Quantum free energy of a two-particle Fermi–Pasta–Ulam chain at T = 1

With ħ and Boltzmann's constant 1, H = (p_x² + p_y²)/2 + V on the whole plane, and V = 2x² − 2xy + 2y² + 2x⁴ + 2y⁴ + 2(x − y)⁴. Bound F = −T ln Z, where Z = tr e^(−H/T).

Bounds are rounded outwards (lower ones down, upper ones up), and the gaps between them come from the printed numbers, unless stated otherwise.

Expanded, V = 4x⁴ − 8x³y + 12x²y² − 8xy³ + 4y⁴ + 2x² − 2xy + 2y².

Take a Gaussian state centred at 0 with covariances [17/100, 3/50; 3/50, 17/100] in position and [2, −2/5; −2/5, 2] in momentum. By Wick, ⟨x⁴⟩ = 867/10000, ⟨x³y⟩ = 153/5000, ⟨x²y²⟩ = 361/10000, ⟨xy³⟩ = 153/5000, ⟨y⁴⟩ = 867/10000, ⟨x²⟩ = 17/100, ⟨xy⟩ = 3/50 and ⟨y²⟩ = 17/100, so ⟨H⟩ = 2 + 867/2500 − 153/625 + 1083/2500 − 153/625 + 867/2500 + 17/50 − 3/25 + 17/50 = 7993/2500. The covariances' product has eigenvalues (n + ½)² = 33/125, 46/125, and those Bose occupations give the entropy S = Σ[(n + 1)ln(n + 1) − n ln n] ≈ 0.4238. Any state has ⟨H⟩ − TS ≥ F (Gibbs–Bogoliubov), so F ≤ 2.7734.

Oscillator states |n,m⟩ of frequencies 11/3 and 11/3 have ⟨H⟩ = (54/121)n² + (108/121)nm + (54/121)m² + (2375/726)n + (2375/726)m + 2213/726, whose lowest values are 3.048, 6.766, 6.766, 11.376, 11.376, 11.376. By Peierls's inequality their Boltzmann factors sum to at most Z, so all those with n, m ≤ 17 together give F ≤ 3.0001.

From below, V = 4x² − 4xy + 4y² − 3/8 + P with P = 2(x² − 1/4)² + 2(y² − 1/4)² + 2(x² − 2xy + y² − 1/4)² ≥ 0. Dropping P lowers every level, and leaves a harmonic well with floor −3/8, Hessian [8, −4; −4, 8] and ω² = 4, 12. The floor plus Σ T ln(2 sinh(ω/2T)), about −0.3750 + 0.8546 + 1.7002, gives F ≥ 2.1798.

Golden–Thompson, tr e^(A+B) ≤ tr e^A e^B, puts F above its classical value: Z ≤ (T/2π) ∫e^(−V/T). The first factor is 0.15915, and interval arithmetic puts the integral at most 0.9898, so F ≥ 1.8481.

Jensen's inequality for paths about their centroid (Feynman–Hibbs) smears V with variance 1/(12T) = 1/12 into 4x⁴ − 8x³y + 12x²y² − 8xy³ + 4y⁴ + 5x² − 6xy + 5y² + 7/12. The same formula then bounds Z from below, with an integral of at least 0.34771, so F ≤ 2.8943.

Another split, picked for its gap in a larger basis, is V = (38/3)x² − (38/3)xy + (38/3)y² − 32/3 + P with P = 2(x² − 4/3)² + 2(y² − 4/3)² + 2(x² − 2xy + y² − 4/3)². Now keep P, and let Π project on the harmonic well's states of few quanta. The levels of ΠHΠ bound F from above. Replacing P by the smaller PΠ(ΠPΠ)⁻¹ΠP (Bazley–Fox) bounds it from below, and changes only finitely many harmonic levels, so the rest sum exactly. Gaps are relative to the estimated mean energy above V's minimum, Δ ≈ 3.13.
quanta | states | F ≥ | F ≤ | gap/Δ | time
1 | 3 | 0.821 | 3.025 | 70% | <0.01 s
2 | 6 | 2.524 | 2.774 | 8.0% | <0.01 s
4 | 15 | 2.7407 | 2.7431 | 0.077% | <0.01 s
6 | 28 | 2.74153 | 2.74181 | 0.0089% | <0.01 s
8 | 45 | 2.741606 | 2.741622 | 0.00051% | 0.01 s
12 | 91 | 2.7416096 | 2.7416099 | 9.6×10⁻⁶% | 0.03 s
With 15 states the first levels lie in [2.848, 2.850], [5.215, 5.222], [7.24, 7.27], [7.95, 7.97], [9.98, 10.02], [10.23, 11.34]. With the first split, 45 states would leave an unrounded gap of 0.020% of Δ. That split's harmonic bound beats the first row's lower bound.

These are the bounds on F over a range of temperatures, with each simple method's parameters chosen anew.
T | harmonic: F ≥ | classical: F ≥ | 91 states | Gaussian: F ≤ | Peierls: F ≤ | Hibbs: F ≤
2 | 1.120 | 1.362 | [1.956, 1.957] | 2.029 | 2.408 | 1.990
1 | 2.179 | 1.848 | [2.741, 2.742] | 2.774 | 3.001 | 2.895
1/2 | 2.357 | 1.525 | [2.844, 2.845] | 2.868 | 3.048 | 3.657
1/4 | 2.369 | 1.073 | [2.848, 2.849] | 2.870 | 3.049 | 6.797